Building a superpotential for a two-Gaussian nucleon–nucleon potential, one function at a time

In the continuum in three dimensions, H = −41.5∇² + V(r), in MeV and fm, with V(r) = 200e^(−1.5r²) − 180e^(−0.6r²). Bound the lowest level E with ℓ = 0 by factorizing H. Errors are relative to the binding energy.

Bounds are rounded outwards (lower ones down, upper ones up). Errors come from the printed numbers, unless stated otherwise.

For ℓ = 0 and any φ(r), let A = d/dr − 1/r + φ. On reduced radial functions H = 41.5A†A + L, where L = V + 41.5(φ′ + 2φ/r − φ²), so E ≥ inf L (Barta), as A†A ≥ 0. If the solution of Au = 0 has a finite norm and energy, it gives the upper bound ⟨L⟩. Maximizing inf L is a convex problem. Of 27 candidate terms, each step adds the one that does best and can be rounded and proved in interval arithmetic, with near ties going to the shorter formula. A few of the others, picked by rank, are compared with it, using unrounded and uncertified optima. The tables give each step's bounds, L at a few radii, and the time to round and prove the lower bound. Errors are measured from the middle of the node count's interval.

1. Alone, r/(4 + r²) leaves an error of 294%. Using r e^(−0.04r²) instead would make it about the same, and using r e^(−0.5r) instead would make it 1.1 times as large. With φ = 3r/(4 + r²), L = 373.5/(4 + r²) − 622.5r²/(4 + r²)² − 180e^(−0.6r²) + 200e^(−1.5r²) ≥ −16.7, tightest at r ≈ 1.4. Here u = r (4 + r²)^(−3/2).
2. Adding r/(0.25 + r²) removes 50% of the error. That gain would be 97% as large with r e^(−2r), under 1% with 1/√r and under 1% with a constant. With φ = 3.9r/(4 + r²) − 0.3r/(0.25 + r²), L = −37.35/(0.25 + r²) + 485.55/(4 + r²) + 21.165r²/(0.25 + r²)² + 97.11r²/((0.25 + r²)(4 + r²)) − 954.915r²/(4 + r²)² − 180e^(−0.6r²) + 200e^(−1.5r²) ≥ −10.48, tightest at r ≈ 1.5 and 3.8. Here u = r (0.25 + r²)^(0.15) (4 + r²)^(−1.95).
3. Adding r e^(−4r²) removes 50% of the error. That gain would be 74% as large with e^(−2r), 40% with a constant and 8.6% with r/(25 + r²). With φ = 4r/(4 + r²) − 0.65r/(0.25 + r²) + 1.4r e^(−4r²), φ′ = 4/(4 + r²) − 8r²/(4 + r²)² + 2.6(1 + 2r)(2r − 1)/(1 + 4r²)² + 1.4(1 − 8r²)e^(−4r²) and L ≥ −7.35, tightest at r ≈ 0.90 and 4.3.
4. Adding r e^(−0.25r²) removes 61% of the error. That gain would be 69% as large with r/(25 + r²). With φ = 3.6r/(4 + r²) − 0.774r/(0.25 + r²) + 1.76r e^(−4r²) + 0.241r e^(−0.25r²), φ′ = −3.6(2 + r)(r − 2)/(4 + r²)² + 3.096(1 + 2r)(2r − 1)/(1 + 4r²)² + 1.76(1 − 8r²)e^(−4r²) + 0.1205(2 − r²)e^(−0.25r²) and L ≥ −5.46, tightest at r ≈ 0.79, 1.5 and 3.3.
5. Adding a constant removes 43% of the error. That gain would be 77% as large with 1/(10 + r). With φ = 2.5r/(4 + r²) − 0.995r/(0.25 + r²) + 1.41r e^(−4r²) + 0.35r e^(−0.25r²) + 0.297, φ′ = 2.5/(4 + r²) − 5r²/(4 + r²)² + 3.98(1 + 2r)(2r − 1)/(1 + 4r²)² + 1.41(1 − 8r²)e^(−4r²) + 0.175(2 − r²)e^(−0.25r²) and L ≥ −4.93, tightest at r ≈ 0.69, 1.6, 3.1 and 8.0.

A validated node count gives −4.23947 < E < −4.23946.
step | lower | error | upper | error | L(0.4) | L(1.2) | L(2.2) | L(4.1) | L(9) | time
1 | −16.7 | 294% | −3.04 | 28% | 77.8 | −14.4 | −6.0 | −6.2 | −2.6 | 7 ms
2 | −10.48 | 147% | −3.00 | 29% | 39.85 | −6.23 | −6.88 | −10.11 | −4.05 | 20 ms
3 | −7.35 | 73% | −4.165 | 1.8% | 17.02 | −7.19 | −0.96 | −7.16 | −3.33 | 40 ms
4 | −5.46 | 29% | −4.13 | 2.6% | 19.07 | −4.15 | −4.21 | −4.83 | −2.10 | 80 ms
5 | −4.93 | 16% | −4.2321 | 0.17% | −1.38 | −3.31 | −4.00 | −4.33 | −4.90 | 0.1 s

Refitting without one term multiplies the final unrounded error by 8.5 (r/(4 + r²)), 15 (r/(0.25 + r²)), 6.4 (r e^(−4r²)), 4.5 (r e^(−0.25r²)) and 1.8 (a constant).